Moment hierarchy for a Kitaev-type model in a field on the square-hexagon-dodecagon lattice, K = (1, 1, 1), h = 0.1

Spins 1/2 with Pauli matrices σ = (X, Y, Z) sit on the infinite square-hexagon-dodecagon lattice (4.6.12). Its 2D cell has twelve sites (A1 to A12), and A11(−1,0) is A11 shifted by (−1,0) cells. Each cell's 18 bonds form three symmetry classes:
class 1, K₁ = 1: x-bonds A1–A2, A3–A5, A6–A7; y-bonds A4–A9, A8–A12, A10–A11 (making dimers)
class 2, K₂ = 1: z-bonds A1–A12, A2–A8, A3–A4, A5–A9, A6–A11, A7–A10 (making dimers)
class 3, K₃ = 1: x-bonds A4–A11(−1,0), A8–A9(0,1), A10–A12(1,−1); y-bonds A1–A3, A2–A6, A5–A7 (making dimers)
H = Σ K σᵞᵢσᵞⱼ − h Σ (Xᵢ + Yᵢ + Zᵢ) counts each bond once, with h = 0.1. Here γ is the bond's own axis. Bound the ground-state energy per site, e.

Bounds and proved ranges are rounded outwards (lower ends down, upper ends up), and the levels in the term-by-term sum down; a tiny safety margin can shift even round values. Gaps and percentages come from the printed numbers.

Let k₁, k₂, k₃ be the means of ⟨σᵞσᵞ⟩ over each class and m that of ⟨X + Y + Z⟩ over the sites. Then e = 0.5 k₁ + 0.5 k₂ + 0.5 k₃ − 0.1 m. A symmetry that permutes the bonds' axes permutes X, Y and Z with them, by a rotation that includes time reversal if the permutation is odd. One bond is diagonal in Bell states, with levels −1, −1, 1, 1. X + Y + Z is ±√3. Term by term, e ≥ −(3/2) × 1 − 0.1733 = −1.6733.

Any state bounds e from above. These repeat a unit along the given cell vectors, perhaps with commuting or disjoint gates on top, so that interval arithmetic can evaluate them on the infinite lattice.
optimized unit | repeated by | e ≤
twelve unentangled spins | (1,0) (0,1) | −0.5074
twelve spins with 18 commuting gates exp(−iθSᶻSᶻ), one a bond, in local axes | (1,0) (0,1) | −0.7136
two 12-site clusters | (1,0) (1,−2) | −0.7770
two 12-site clusters joined by six 4-site gates | (1,0) (1,−2) | −0.7929

The matrix ⟨P†Q⟩ over any list of operators is positive semidefinite in every state. A ground state averaged over symmetries keeps its energy, so entries can be equated under translations and 12 point operations. Optimizing over the remaining entries, or moments, is a semidefinite program, whose dual certificate is verified in interval arithmetic. The list is centred on A1, with 1 included, and reach is the sum of an operator's sites' distances from the centre, in bonds. For example, with A1, A2, A12, A3 as sites 0 to 3, the matrix's real part includes
P \ Q | X₀ | X₁ | iY₀ | iY₀Z₂ | iZ₀Y₃
X₀ | 1 | k₁ | −⟨Z₀⟩ | −k₂ | k₃
X₁ | k₁ | 1 | 0 | 0 | 0
iY₀ | −⟨Z₀⟩ | 0 | 1 | ⟨Z₀⟩ | 0
iY₀Z₂ | −k₂ | 0 | ⟨Z₀⟩ | 1 | 0
iZ₀Y₃ | k₃ | 0 | 0 | 0 | 1

rung | operators added (how many) | moments | e ≥ | relative gap to −0.7929 | uncertified k₁, k₂, k₃, m | seconds
1 | X, Y, Z to reach 1 (12); H's own bond strings to reach 1 (3) | 66 | −0.8730 | 10% | −0.57, −0.57, −0.57, 0.14 | <0.1
2 | X, Y, Z to reach 2 (27) | 171 | −0.8730 | 10% | −0.57, −0.57, −0.57, 0.14 | <0.1
3 | other Pauli strings on bonds to reach 1 (24) | 447 | −0.8707 | 9.8% | −0.57, −0.57, −0.57, 0.09 | 0.1
4 | three-spin products to reach 2 (81) | 1329 | −0.8704 | 9.8% | −0.57, −0.57, −0.57, 0.09 | 2
5 | H's own bond strings to reach 9 (45); products of spins two steps apart to reach 2 (72) | 6734 | −0.8348 | 5.3% | −0.58, −0.57, −0.49, 0.13 | 77
Three-spin products live on connected triples.

Starting from rung 4's −0.8704, each group of operators is either dropped or extended by one shell, and the extensions' gains were used to choose rung 5:
operators | e ≥ if dropped | next reach (how many) | moments | e ≥ if extended
X, Y, Z | −0.8707 | not run | – | –
H's own bond strings | −0.8707 | 3 (9) | 1536 | −0.8699
other Pauli strings on bonds | −0.8707 | not run | – | –
products of spins two steps apart | absent | 2 (72) | 1610 | −0.8699
three-spin products | −0.8707 | not run | – | –

Rung 5 raises the −1.6733 found by hand to −0.8348, with a separate certificate that isn't printed. So −0.8348 ≤ e ≤ −0.7929, which is 0.2855 to 0.3274 below the unentangled state's −0.5074. Diagonalizing 12 sites with periods (1,0) (0,1) gives an uncertified −0.8202. Minimizing and maximizing a mean under rung 4 and e ≤ −0.7929 bounds it too.
symmetry-averaged mean | rung 5, uncertified | best trial state | proved range
k₁ | −0.577 | −0.637 | −0.862 to −0.182
k₂ | −0.571 | −0.629 | −0.862 to −0.182
k₃ | −0.495 | −0.306 | not run
m | 0.134 | 0.070 | −0.284 to 0.474

At other values of h, rung 4 and a state with commuting gates, its repeating unit and angles chosen afresh for each row, give these bounds, beside the rung's uncertified means:
h | e ≥ | e ≤ | relative gap | k₁ | k₂ | k₃ | m
0.3 | −0.9065 | −0.7604 | 19% | −0.55 | −0.55 | −0.55 | 0.28
0.5 | −0.9823 | −0.8405 | 17% | −0.49 | −0.49 | −0.50 | 0.49
0.9 | −1.2892 | −1.2177 | 5.9% | −0.21 | −0.20 | −0.24 | 1.08